Sturmian bounds for H₅⁴⁺ as a piece of the face-centred cubic lattice

Nuclei 1–5, each of charge 1, are fixed at (0,0,0), (0,1,1), (1,1,0), (1,1,2) and (2,2,2), in units of 1.5/√2. An electron in ℝ³, at distances r₁, …, r₅ from them, has H = −½Δ − 1/r₁ − … − 1/r₅ in atomic units. We enclose its ground energy E.

Bounds are rounded outwards (lower ones down, upper ones up), and the ratios Mv/v up for E's lower bound and down for its upper one. Gaps and percentages of −E come from the printed bounds.

The point group is C₁, and no two sites are equivalent. The table gives the distances Rᵢⱼ, the potential of the other charges Zⱼ, and ⟨H⟩ (rounded up) in each nucleus's own 1s orbital. Distances, overlaps and matrices are shown rounded, but used unrounded.
site | to 1 | to 2 | to 3 | to 4 | to 5 | Σ Zⱼ/Rᵢⱼ | 1s energy
1 | 0 | 1.5 | 1.5 | 2.60 | 3.67 | 1.99 | −2.31
2 | 1.5 | 0 | 1.5 | 1.5 | 2.60 | 2.38 | −2.62
3 | 1.5 | 1.5 | 0 | 2.12 | 2.60 | 2.19 | −2.49
4 | 2.60 | 1.5 | 2.12 | 0 | 1.5 | 2.19 | −2.49
5 | 3.67 | 2.60 | 2.60 | 1.5 | 0 | 1.71 | −2.10
Site 2 gives E ≤ −2.62, and merging all 5 units of charge gives E ≥ −12.5.

In the inner product of −½Δ + k²/2, k/rᵢ = Σₙ Pᵢₙ/n, where Pᵢₙ projects on the n² Sturmians of shell n about site i (hydrogen orbitals, all with exponent k). So H ≥ −k²/2 exactly when K = Σ ZᵢPᵢₙ/n is at most k (Birman–Schwinger). Past shell N, replacing 1/n by 1/(N+1) raises K and gives a lower bound on E, while replacing it by 0 gives an upper bound. As Σₙ Pᵢₙ = 1, either leaves a finite matrix.

For N = 1, K ≤ 2.5 + ½Σ ZᵢPᵢ₁, and that sum's nonzero eigenvalues are those of Mᵢⱼ = S(Rᵢⱼ)Zⱼ, with the overlap S(R) = (1+kR)e^(−kR). For a positive v, the top one lies between the least and greatest (Mv)ᵢ/vᵢ (Collatz–Wielandt). At k = 3.1, S(1.5) = 0.054, S(2.12) = 0.011, S(2.60) = 0.0029 and the rest are under 0.0005. Here are M and a v:
M | 1 | 2 | 3 | 4 | 5 | v | Mv/v
1 | 1 | 0.054 | 0.054 | 0.003 | <0.001 | 1 | 1.112
2 | 0.054 | 1 | 0.054 | 0.054 | 0.003 | 1 | 1.165
3 | 0.054 | 0.054 | 1 | 0.011 | 0.003 | 1 | 1.122
4 | 0.003 | 0.054 | 0.011 | 1 | 0.054 | 1 | 1.122
5 | <0.001 | 0.003 | 0.003 | 0.054 | 1 | 1 | 1.060
So K ≤ 2.5 + 1.165/2 ≤ 3.1, and E ≥ −4.805.
For the upper bound, K ≥ Σ ZᵢPᵢ₁. At k = 1.7, S(1.5) = 0.277, S(2.12) = 0.125, S(2.60) = 0.065 and S(3.67) = 0.014. Here are M and a v:
M | 1 | 2 | 3 | 4 | 5 | v | Mv/v
1 | 1 | 0.277 | 0.277 | 0.065 | 0.014 | 8 | 1.732
2 | 0.277 | 1 | 0.277 | 0.277 | 0.065 | 10 | 1.725
3 | 0.277 | 0.277 | 1 | 0.125 | 0.065 | 9 | 1.701
4 | 0.065 | 0.277 | 0.125 | 1 | 0.277 | 8 | 1.725
5 | 0.014 | 0.065 | 0.065 | 0.277 | 1 | 5 | 1.714
So K reaches 1.701 ≥ 1.7, and E ≤ −1.445.

More shells, with k tuned, give these bounds in interval arithmetic.
N | functions | tail 5/(N+1) | lower | upper | gap/(−E) | time
1 | 5 | 5/2 | −4.70 | −1.46 | 107% | 40 ms
2 | 25 | 5/3 | −3.37 | −2.21 | 38% | 40 ms
3 | 70 | 5/4 | −3.12 | −2.70 | 14% | 40 ms
4 | 150 | 1 | −3.06 | −2.91 | 5.0% | 60 ms
6 | 455 | 5/7 | −3.031 | −3.001 | 0.99% | 0.2 s
8 | 1020 | 5/9 | −3.026 | −3.013 | 0.43% | 1.2 s
10 | 1925 | 5/11 | −3.0232 | −3.0167 | 0.22% | 4.4 s
From N = 6 to 10 the gap falls like N^−3.0. The upper bound passes site 2's −2.62 by N = 3. An uncertified Ritz calculation in 251 Gaussians gives −3.0208.

A cut only misprices the weight beyond it. Here, uncertified, are the N = 10 trial state's weights ⟨Pᵢₙ⟩ in percent, the Gaussians' ⟨1/rᵢ⟩ = −∂E/∂Zᵢ, and the same derivative of the N = 2 lower bound.
site | n=1 | 2 | 3 | 4 | 5 | 6 | n>6 | ⟨1/rᵢ⟩ | at N=2
1 | 14.7 | 30.5 | 33.7 | 14.2 | 3.3 | 1.3 | 2.3 | 0.722 | 1.03
2 | 40.7 | 39.4 | 15.4 | 2.4 | 0.9 | 0.4 | 0.8 | 1.05 | 1.27
3 | 25.5 | 37.4 | 27.0 | 6.5 | 1.6 | 0.6 | 1.4 | 0.871 | 1.11
4 | 19.0 | 29.7 | 30.3 | 15.1 | 3.0 | 1.1 | 1.8 | 0.767 | 0.925
5 | 2.9 | 10.4 | 24.6 | 30.4 | 19.0 | 6.5 | 6.2 | 0.462 | 0.713
So ⟨−½Δ⟩ ≈ −3.021 + 0.722 + 1.05 + 0.871 + 0.767 + 0.462 ≈ 0.85. Cutting only some sites from 6 shells to 2 drops the lower bound from −3.031 to −3.172 for {5} (4.7% of −E), −3.079 for {1} (1.6%), −3.076 for {4} (1.5%), −3.055 for {3} (0.80%) and −3.043 for {2} (0.40%).

Taking one nucleus away, with the others fixed, releases its repulsion less the rise in E:
removed | N | new E | repulsion lost | net energy released
1 | 8 | [−2.4353, −2.4266] | [1.9903, 1.9904] | [1.393, 1.409]
2 | 13 | [−2.1803, −2.1771] | [2.3849, 2.3850] | [1.5388, 1.5486]
3 | 11 | [−2.3150, −2.3102] | [2.1896, 2.1897] | [1.476, 1.488]
4 | 11 | [−2.4008, −2.3960] | [2.1896, 2.1897] | [1.562, 1.574]
5 | 8 | [−2.6045, −2.5968] | [1.7086, 1.7087] | [1.282, 1.297]
Losing nucleus 4 provably releases most among these.